Casimir bounds for a Heisenberg magnet on an infinite decorated chain of four sites per cell

Site i has spin sᵢ and spin vector Sᵢ (ħ = 1). H is the sum of h over all shifts of the site numbers by multiples of 4. Enclose the ground-state energy per cell, e₀, for
  (a) h = 2S₁·S₃ + 5S₁·S₆ + S₂·S₃ + 5S₂·S₄ + 2S₂·S₇ + S₃·S₄ + 2S₃·S₇ + S₃·S₈, with all spins 1/2
  (b) h = S₁·S₃ + 4S₁·S₆ + 3S₂·S₃ + 3S₂·S₄ + S₂·S₇ + 4S₃·S₄ + 4S₃·S₇ + 3S₃·S₈, with all spins 1/2
  (c) h = 2S₁·S₃ + 2S₁·S₆ + S₂·S₃ + 2S₂·S₄ + S₂·S₇ + S₃·S₄ + S₃·S₇ + 2S₃·S₈, with all spins 3/2

(a) Giving each term its own lowest eigenvalue, e₀ ≥ −57/4. Larger blocks can do better, and the addition of angular momenta solves some of them. Translates of a term count as the same term.

If the spins of two groups of sites add up to p ≥ q, the scalar product of their spin vectors is at least −q(p + 1). Allowing stars (a site with some of its neighbours), write h as the sum of the left sides in
  S₂·S₄ ≥ −(1/2)·(3/2) = −3/4
  S₁·(S₃ + S₆) ≥ −(1/2)·2 = −1
  3S₆·(S₁ + S₈) ≥ −3·(1/2)·2 = −3
  S₆·(S₁ + S₈ + S₁₁) ≥ −(1/2)·(5/2) = −5/4
  S₇·(S₂ + S₃ + S₅ + S₆ + S₈ + S₁₁ + S₁₂) ≥ −(1/2)·(9/2) = −9/4
The shared terms add up: 1 + 3 + 1 = 5 for S₂·S₄, S₁·S₆; 1 + 1 = 2 for S₁·S₃, S₂·S₇; 1·2 = 2 for S₃·S₇. So e₀ ≥ −33/4 = −8.25.

Over all pairs of a group with total spin S, Σ Sᵢ·Sⱼ = [S(S+1) − Σ sᵢ(sᵢ+1)]/2. Allowing fully connected groups, write h as the sum of the left sides in
  S₁·(S₃ + S₆) ≥ −1
  3S₆·(S₁ + S₈) ≥ −3
  S₆·(S₁ + S₈ + S₁₁) ≥ −5/4
  S₇·(S₂ + S₃ + S₅ + S₁₁ + S₁₂) ≥ −(1/2)·(7/2) = −7/4
  S₂·S₃ + S₂·S₄ + S₃·S₄ ≥ (3/4 − 3·(3/4))/2 = −3/4
Here 1 + 1 = 2 for S₁·S₃, S₂·S₇; 1 + 3 + 1 = 5 for S₁·S₆; 3 + 1 + 1 = 5 for S₂·S₄; 1·2 = 2 for S₃·S₇. So e₀ ≥ −31/4 = −7.75. Allowing bipartite blocks (two groups with every bond between them) gains nothing.

For an upper bound, take the state, repeated every four sites, with
  S₁ + S₈ (spin 1) and S₃ + S₆ (spin 1) coupled to spin 0, with scalar product −2
In a group of sites at its largest spin p, Sᵢ acts as sᵢ/p times the group's spin, and an inner bond gives sᵢsⱼ. A bond between separate factors of the state gives ⟨Sᵢᶻ⟩⟨Sⱼᶻ⟩. This gives ⟨h⟩ = 2·(−1/2) + 5·(−1/2) + 5·(−1/2) − 1/2 = −13/2 = −6.5.

Hence −7.75 ≤ e₀ ≤ −6.5, a gap of 19% of the trial energy's depth below the spectrum's mean (at 0). A ring of 12 sites gives −6.862 (uncertified).

(b) Term by term, e₀ ≥ −69/4.

Allowing stars, write h as the sum of the left sides in
  3S₁·S₆ ≥ −3·(1/2)·(3/2) = −9/4
  S₆·(S₁ + S₇ + S₈) ≥ −5/4
  S₇·(S₃ + S₆ + S₈ + S₁₁ + S₁₂) ≥ −7/4
  S₇·(S₂ + S₃ + S₅ + S₆ + S₈ + S₁₁ + S₁₂) ≥ −9/4
  S₄·(S₂ + S₃) ≥ −1
  S₈·(S₃ + S₆ + S₇) ≥ −5/4
Here 3 + 1 = 4 for S₁·S₆; 1 + 1 + 1 = 3 for S₂·S₃, S₂·S₄, S₃·S₈; 1·2 + 1·2 = 4 for S₃·S₇; 1 + 1 + 1 + 1 = 4 for S₃·S₄. So e₀ ≥ −39/4 = −9.75.

Allowing fully connected groups, write h as the sum of the left sides in
  S₁·S₆ ≥ −3/4
  S₁·(S₃ + S₆) ≥ −1
  S₆·(S₁ + S₈) ≥ −1
  S₆·(S₁ + S₇ + S₈) ≥ −5/4
  S₂·S₃ + S₂·S₄ + S₃·S₄ ≥ −3/4
  S₂·S₃ + S₂·S₇ + S₃·S₇ ≥ −3/4
  3[S₃·S₇ + S₃·S₈ + S₇·S₈] ≥ 3(3/4 − 3·(3/4))/2 = −9/4
Here 1 + 1 + 1 + 1 = 4 for S₁·S₆; 1 + 1 + 1 = 3 for S₂·S₄, S₂·S₃; 1 + 3 = 4 for S₃·S₄, S₃·S₇. So e₀ ≥ −31/4 = −7.75. Allowing bipartite blocks gains nothing.

For an upper bound, take the state, repeated every four sites, with
  the singlets S₁·S₆ = S₃·S₄ = −3/4
This gives ⟨h⟩ = 4·(−3/4) + 4·(−3/4) = −6.

Hence −7.75 ≤ e₀ ≤ −6, a gap of 29% of the trial energy's depth below the spectrum's mean (at 0). A ring of 12 sites gives −6.343.

(c) Term by term, e₀ ≥ −45.

Allowing stars, write h as the sum of the left sides in
  2S₆·(S₁ + S₈) ≥ −2·(3/2)·4 = −12
  S₃·(S₁ + S₈) ≥ −(3/2)·4 = −6
  (1/2)S₇·(S₂ + S₅ + S₆ + S₈ + S₁₂) ≥ −(1/2)·(3/2)·(17/2) = −51/8
  (1/2)S₇·(S₂ + S₃ + S₅ + S₆ + S₈ + S₁₁ + S₁₂) ≥ −(1/2)·(3/2)·(23/2) = −69/8
Here 1 + 1/2 + 1/2 = 2 for S₁·S₃, S₃·S₈; 1/2 + 1/2 = 1 for S₂·S₇, S₂·S₃, S₃·S₄; (1/2)·2 = 1 for S₃·S₇. So e₀ ≥ −33.

Allowing fully connected groups, write h as the sum of the left sides in
  (7/4)S₁·(S₃ + S₆) ≥ −(7/4)·(3/2)·4 = −21/2
  (1/4)S₆·(S₁ + S₈ + S₁₁) ≥ −(1/4)·(3/2)·(11/2) = −33/16
  (1/4)S₇·(S₂ + S₅ + S₁₂) ≥ −33/16
  (5/4)S₈·(S₃ + S₆) ≥ −(5/4)·(3/2)·4 = −15/2
  (1/2)[S₂·S₃ + S₂·S₄ + S₃·S₄] ≥ (1/2)(3/4 − 3·(15/4))/2 = −21/8
  (1/2)[S₂·S₃ + S₂·S₇ + S₃·S₇] ≥ −21/8
  (1/2)[S₃·S₇ + S₃·S₈ + S₇·S₈] ≥ −21/8
Here 7/4 + 1/4 = 2 for S₁·S₃, S₁·S₆; 1/4 + 5/4 + 1/2 = 2 for S₂·S₄, S₃·S₈; 1/4 + 1/4 + 1/2 = 1 for S₂·S₇; 1/2 + 1/2 = 1 for S₂·S₃, S₃·S₄, S₃·S₇. So e₀ ≥ −30. Allowing bipartite blocks gains nothing.

For an upper bound, take the state, repeated every four sites, with
  S₁ + S₈ (spin 3) and S₃ + S₆ (spin 3) coupled to spin 0, with scalar product −12
This gives ⟨h⟩ = 2·(−3) + 2·(−3) + 2·(−3) + 2·(−3) = −24.

Hence −30 ≤ e₀ ≤ −24, a gap of 25% of the trial energy's depth below the spectrum's mean (at 0).